Building a superpotential for a Jaffe halo, one function at a time

In the continuum in three dimensions, H = −½∇² + V(r) (ħ = 1, unit mass), with V(r) = −2 ln(1 + 1/r). Bound the lowest level E with ℓ = 0 and with ℓ = 1 by factorizing H. Errors are relative to the binding energy.

Bounds are rounded outwards (lower ones down, upper ones up). Errors come from the printed numbers, unless stated otherwise.

For ℓ = 0 and any φ(r), let A = d/dr − 1/r + φ. On reduced radial functions H = ½A†A + L, where L = V + ½(φ′ + 2φ/r − φ²), so E ≥ inf L (Barta), as A†A ≥ 0. If the solution of Au = 0 has a finite norm and energy, it gives the upper bound ⟨L⟩. Maximizing inf L is a convex problem. Of 27 candidate terms, each step adds the one that does best and can be rounded and proved in interval arithmetic, with near ties going to the shorter formula. A few of the others, picked by rank, are compared with it, using unrounded and uncertified optima. The tables give each step's bounds, L at a few radii, and the time to round and prove the lower bound. Errors are measured from the middle of the node count's interval.

1. Alone, a constant leaves an error of 14%. Using 1/(5 + r) instead would make it 1.8 times as large, and using e^(−0.2r) instead would make it 1.9 times as large. With φ = 1, L = 1/r − 0.5 − 2 ln(1/r + 1) ≥ −0.887, tightest at r ≈ 1.0. Here u = r exp(−r).
2. Adding 1/(0.5 + r) removes 98% of the error. That gain would be 89% as large with r/√(1 + r²), 76% with r/(4 + r²) and under 1% with 1/r. With φ = 1.226 − 0.522/(0.5 + r), L = 1.226/r − 0.751538 − 2 ln(1/r + 1) − 0.522/(r(0.5 + r)) + 0.639972/(0.5 + r) + 0.124758/(0.5 + r)² ≥ −0.7787, tightest at r ≈ 1.5. Here u = r (0.5 + r)^(0.522) exp(−1.226r).
3. Adding e^(−2r) removes 57% of the error. That gain would be 92% as large with r/√(1 + r²), 71% with r/(25 + r²) and under 1% with 1/r. With φ = 1.239 − 0.5513/(0.5 + r) + 0.046e^(−2r), L = 1.239/r − 0.7675605 − 2 ln(1/r + 1) − 0.5513/(r(0.5 + r)) + 0.6830607/(0.5 + r) + 0.123684155/(0.5 + r)² + 0.046e^(−2r)/r − 0.102994e^(−2r) + 0.0253598e^(−2r)/(0.5 + r) − 0.001058e^(−4r) ≥ −0.77754, tightest at r ≈ 0.44 and 2.1.

A validated node count gives −0.77666688 < E < −0.77666687.
step | lower | error | upper | error | L(0.2) | L(0.73) | L(1.4) | L(2.3) | L(4) | time
1 | −0.887 | 14% | −0.763 | 1.8% | 0.916 | −0.856 | −0.864 | −0.787 | −0.696 | 6 ms
2 | −0.7787 | 0.26% | −0.7766593 | 0.00098% | −0.7648 | −0.7763 | −0.7787 | −0.7771 | −0.7719 | 40 ms
3 | −0.77754 | 0.11% | −0.7766598 | 0.00091% | −0.7568 | −0.77742 | −0.77750 | −0.77751 | −0.77686 | 80 ms

Refitting without one term multiplies the final unrounded error by 140 (a constant), 30 (1/(0.5 + r)) and 2.3 (e^(−2r)). At step 3 the dual optimum (uncertified), the lowest-energy distribution that these terms can't rule out, puts probabilities 0.20, 0.27 and 0.53 at r ≈ 0.457, 1.13 and 2.12. Its ⟨r⟩ ≈ 1.52 and ⟨V⟩ ≈ −1.22 compare with the true 1.53 and −1.21.

For ℓ = 1, L = V + ½(φ′ + 4φ/r − φ²).

1. Alone, a constant leaves an error of 5.3%. Using 1/(10 + r) instead would make it 2.6 times as large, and using e^(−0.1r) instead would make it 3.0 times as large. With φ = 0.73, L = 1.46/r − 0.26645 − 2 ln(1/r + 1) ≥ −0.356, tightest at r ≈ 2.7. Here u = r² exp(−0.73r).
2. Adding 1/(1 + r) removes 89% of the error. That gain would be 99.9% as large with r/√(4 + r²). With φ = 0.8244 − 0.46/(1 + r), L = 1.6488/r − 0.33981768 − 2 ln(1/r + 1) − 0.92/(r(1 + r)) + 0.379224/(1 + r) + 0.1242/(1 + r)² ≥ −0.3399, tightest at r ≈ 2.5 and ∞. Here u = r² (1 + r)^(0.46) exp(−0.8244r).
3. Adding r/√(1 + r²) removes 91% of the error. That gain would be 95% as large with 1/(2 + r). With φ = 0.7 − 0.4417/(1 + r) + 0.1224r/√(1 + r²), L = 1.4/r − 0.245 + 0.306/√(1 + r²) − 0.08568r/√(1 + r²) − 2 ln(1/r + 1) − 0.8834/(r(1 + r)) + 0.30919/(1 + r) − 0.00749088r²/(1 + r²) + 0.05406408r/((1 + r)√(1 + r²)) + 0.123300555/(1 + r)² − 0.0612r²/(1 + r²)^(3/2) ≥ −0.33818, tightest at r ≈ 3.1 and ∞.

A validated node count gives −0.338007288 < E < −0.338007287.
step | lower | error | upper | error | L(0.8) | L(2) | L(3.3) | L(5) | L(8) | time
1 | −0.356 | 5.3% | −0.3364 | 0.48% | −0.063 | −0.347 | −0.353 | −0.339 | −0.320 | 6 ms
2 | −0.3399 | 0.56% | −0.337969 | 0.011% | −0.2906 | −0.3395 | −0.3395 | −0.3387 | −0.3384 | 50 ms
3 | −0.33818 | 0.051% | −0.33800684 | 0.00013% | −0.33789 | −0.33796 | −0.33816 | −0.33805 | −0.33791 | 70 ms

These factorizations alone put the excitation energy between 0.4384 and 0.4396.